Anticommutation bounds for Ising bonds with mixed axes in a field on a 10-site fragment of the simple cubic lattice

With Pauli matrices X, Y, Z on 10 sites, H is the sum of
−3XᵢXⱼ on i–j = 1–2, 2–3, 2–4, 2–7, 5–7
−ZᵢZⱼ on i–j = 1–6, 3–8, 4–9, 5–10, 6–7, 7–8, 7–9
−Zᵢ on every site
Bound its lowest eigenvalue E₀.

Bounds, including those on the stars' eigenvalues, are rounded outwards (lower ones down, upper ones up). Percentages come from the printed bounds.

The 22 terms alone give E₀ ≥ −5×3 − 17×1 = −32. If strings P anticommute in pairs, (Σ cP)² = Σ c². Split H into such groups, and add up their minima:
  −3X₁X₂ − Z₁Z₆ ≥ −√10
  −3X₂X₃ − Z₃Z₈ ≥ −√10
  −3X₂X₄ − Z₄Z₉ ≥ −√10
  −3X₂X₇ − Z₂ ≥ −√10
  −3X₅X₇ − Z₅Z₁₀ ≥ −√10
  the 12 terms left, one by one, ≥ −12
So E₀ ≥ −5×√10 − 12×1 ≥ −27.812.

Halving some terms between two groups does better:
  −1.5X₁X₂ − Z₁ ≥ −√3.25
  −1.5X₁X₂ − Z₂ ≥ −√3.25
  −1.5X₂X₃ − Z₃Z₈ ≥ −√3.25
  −1.5X₂X₃ − Z₃ ≥ −√3.25
  −1.5X₂X₄ − Z₄Z₉ ≥ −√3.25
  −1.5X₂X₄ − Z₄ ≥ −√3.25
  −1.5X₂X₇ − Z₆Z₇ ≥ −√3.25
  −1.5X₂X₇ − Z₇Z₉ ≥ −√3.25
  −1.5X₅X₇ − Z₇Z₈ ≥ −√3.25
  −1.5X₅X₇ − Z₇ ≥ −√3.25
  the 7 terms left, one by one, ≥ −7
So E₀ ≥ −10×√3.25 − 7×1 ≥ −25.028.

Or split H into stars, each with the field on a site and half of each of its bonds. Their lowest eigenvalues are at least −2.122 for {1,3,4,5}, −6.083 for {2}, −2 for {6,8,9}, −3.906 for {7} and −1.5 for {10}, so E₀ ≥ −25.977.

From above, take a stabilizer state with Z₅ = Z₆ = Z₇ = Z₈ = Z₉ = Z₁₀ = X₁X₂ = X₂X₃ = X₂X₄ = +1. Then Z₅Z₁₀ = Z₅·Z₁₀ = +1, Z₆Z₇ = Z₆·Z₇ = +1, Z₇Z₈ = Z₇·Z₈ = +1 and Z₇Z₉ = Z₇·Z₉ = +1. The other 9 terms average 0, as each anticommutes with one of these (X₂X₇ with Z₇, X₅X₇ with Z₅, Z₁Z₆ with X₁X₂, Z₃Z₈ with X₂X₃, Z₄Z₉ with X₂X₄, Z₁ with X₁X₂, Z₂ with X₁X₂, Z₃ with X₂X₃, …). So E₀ ≤ −3×3 − 10×1 = −19.

Diagonalization certifies −23.03443 ≤ E₀ ≤ −23.03442. Relative to that upper bound, the groups are 8.7% off, the stars 13% and the stabilizer state 18%. A moment bound minimizes ⟨H⟩ requiring only ⟨O†O⟩ ≥ 0, for O in the span of 1 and:
  the 30 single Paulis (38 moments after symmetry): E₀ ≥ −25.288, 9.8% off
  the 22 terms, knowing only which anticommute (Lovász): E₀ ≥ −23.888, 3.7% off
  the terms, with their true products (71 moments): E₀ ≥ −23.888, 3.7% off
  + all strings on a site or bond (190 moments, 0.1 s): E₀ ≥ −23.072, 0.16% off
  + products of touching terms (265 moments, 0.2 s): E₀ ≥ −23.049, 0.063% off
  + products of any two terms (770 moments, 3 s): E₀ ≥ −23.0374, 0.013% off

Uncertified means of each type of term:
term | Lovász | last relaxation | a ground state
XX | 0.756 | 0.743 | 0.742
ZZ | 0.667 | 0.643 | 0.643
Z | 0.787 | 0.739 | 0.739